Certified correlations of the spin-1 XXZ chain with biquadratic exchange

Each site n ∈ ℤ has a spin Sₙ of length 1 (ħ = 1), and

H = Σₙ [SˣₙSˣₙ₊₁ + SʸₙSʸₙ₊₁ + 3 SᶻₙSᶻₙ₊₁ − 0.25 (Sₙ·Sₙ₊₁)²].

Bound the mean of O = (Sᶻₙ)², averaged over n, in every ground state, and then other correlations.

Bounds, including those on probabilities, are rounded outwards (lower ones down, upper ones up). Widths and probabilities come from the printed bounds.

The spectrum of O runs from 0 to 1. A matrix-product state of bond dimension χ = 32 has energy at most U = −3.6757 per site. A ground state of H is a trial state for H + tΣₙO, so if that operator's energy is at least L(t), then t⟨O⟩ ≥ L(t) − U.

For t = 1, that operator is the sum of the translates of

K = 0.5 (Sˣ₁Sˣ₂ + Sʸ₁Sʸ₂) + 0.5 (Sˣ₂Sˣ₃ + Sʸ₂Sʸ₃) + 1.5 Sᶻ₁Sᶻ₂ + 1.5 Sᶻ₂Sᶻ₃ − 0.125 (S₁·S₂)² − 0.125 (S₂·S₃)² + (Sᶻ₁)² − (Sᶻ₂)² + (Sᶻ₃)².

The sectors of K begin at −2.792 for total Sᶻ = 0, −2.791 for ±1, 0.75 for ±2 and 3.75 for ±3. The lowest is a root of 64λ³ + 48λ² − 348λ + 47. So ⟨O⟩ ≥ (−2.792 + 3.6757)/1 ≥ 0.883.

For t = −2, take

K = 0.5 (Sˣ₁Sˣ₂ + Sʸ₁Sʸ₂) + 0.5 (Sˣ₂Sˣ₃ + Sʸ₂Sʸ₃) + 1.5 Sᶻ₁Sᶻ₂ + 1.5 Sᶻ₂Sᶻ₃ − 0.125 (S₁·S₂)² − 0.125 (S₂·S₃)² + 1.25 (Sᶻ₁)² − 4.5 (Sᶻ₂)² + 1.25 (Sᶻ₃)².

The sectors of K begin at −5.619 for total Sᶻ = 0, −5.6533 for ±1, −2.115 for ±2 and 0.75 for ±3. So ⟨O⟩ ≤ (−5.654 + 3.6757)/(−2) ≤ 0.990.

Averaged over translations, any state's density matrix on S₁…S₅ has equal marginals on its first and last four spins. Minimizing the energy over all such matrices, at round values of t picked with hindsight from the optimization below, gives:

t | L(t) | ⟨O⟩
−2 | −5.627 | ≤ 0.976
−1 | −4.649 | ≤ 0.974
−0.5 | −4.163 | ≤ 0.975
0.2 | −3.4875 | ≥ 0.941
0.5 | −3.202 | ≥ 0.947
1 | −2.730 | ≥ 0.945

With t optimized for each side, and shown rounded, the interval closes as follows. Each row rests on separate certificates, which are not printed. At infinite t, H drops out, which leaves a bound on O alone, such as an end of its spectrum. Widths are fractions of the operator's spectral range.

cluster | L(0) | best t (lower, upper) | ⟨O⟩ | width | time
S₁S₂ | −4.527 | 3.69, −∞ | 0.437 to 1 | 56% | 0.06 s
S₁S₂S₃ | −3.722 | 1.23, −3.7 | 0.886 to 0.986 | 10% | 0.1 s
S₁…S₄ | −3.712 | 1.1, −2.9 | 0.892 to 0.984 | 9.2% | 0.2 s
S₁…S₅ | −3.6795 | 0.56, −0.78 | 0.949 to 0.973 | 2.4% | 0.6 s

Without any U, S₁…S₅ allows 0 to 1; with U = −3.49999 (χ = 1), 0.834 to 1; with U = −3.662 (χ = 2), 0.932 to 0.983.

The same method bounds other means. The last two columns, from the density matrix that gives L(0) and from the trial state, are uncertified.

operator | spectral range | proved on S₁…S₅ | width | at L(0) | trial state
SˣₙSˣₙ₊₁ + SʸₙSʸₙ₊₁ | 2.828 | −0.335 to −0.244 | 3.2% | −0.289 | −0.275
SᶻₙSᶻₙ₊₁ | 2 | −0.956 to −0.918 | 1.9% | −0.938 | −0.943
(Sₙ·Sₙ₊₁)² | 3 | 2.253 to 2.357 | 3.5% | 2.305 | 2.290
(Sᶻₙ)² | 1 | 0.949 to 0.973 | 2.4% | 0.962 | 0.964
SᶻₙSᶻₙ₊₂ | 2 | 0.887 to 0.939 | 2.6% | 0.915 | 0.921
SˣₙSˣₙ₊₂ + SʸₙSʸₙ₊₂ | 2.828 | 0.028 to 0.069 | 1.4% | 0.047 | 0.039
SᶻₙSᶻₙ₊₃ | 2 | −0.939 to −0.887 | 2.6% | −0.915 | −0.921
SˣₙSˣₙ₊₃ + SʸₙSʸₙ₊₃ | 2.828 | −0.080 to 0.016 | 3.4% | −0.032 | −0.012

These averages over n have consequences. The spin Sₙ has z component 0 with mean probability 2.7 to 5.1%. The sign of ⟨SˣₙSˣₙ₊₃ + SʸₙSʸₙ₊₃⟩ stays open.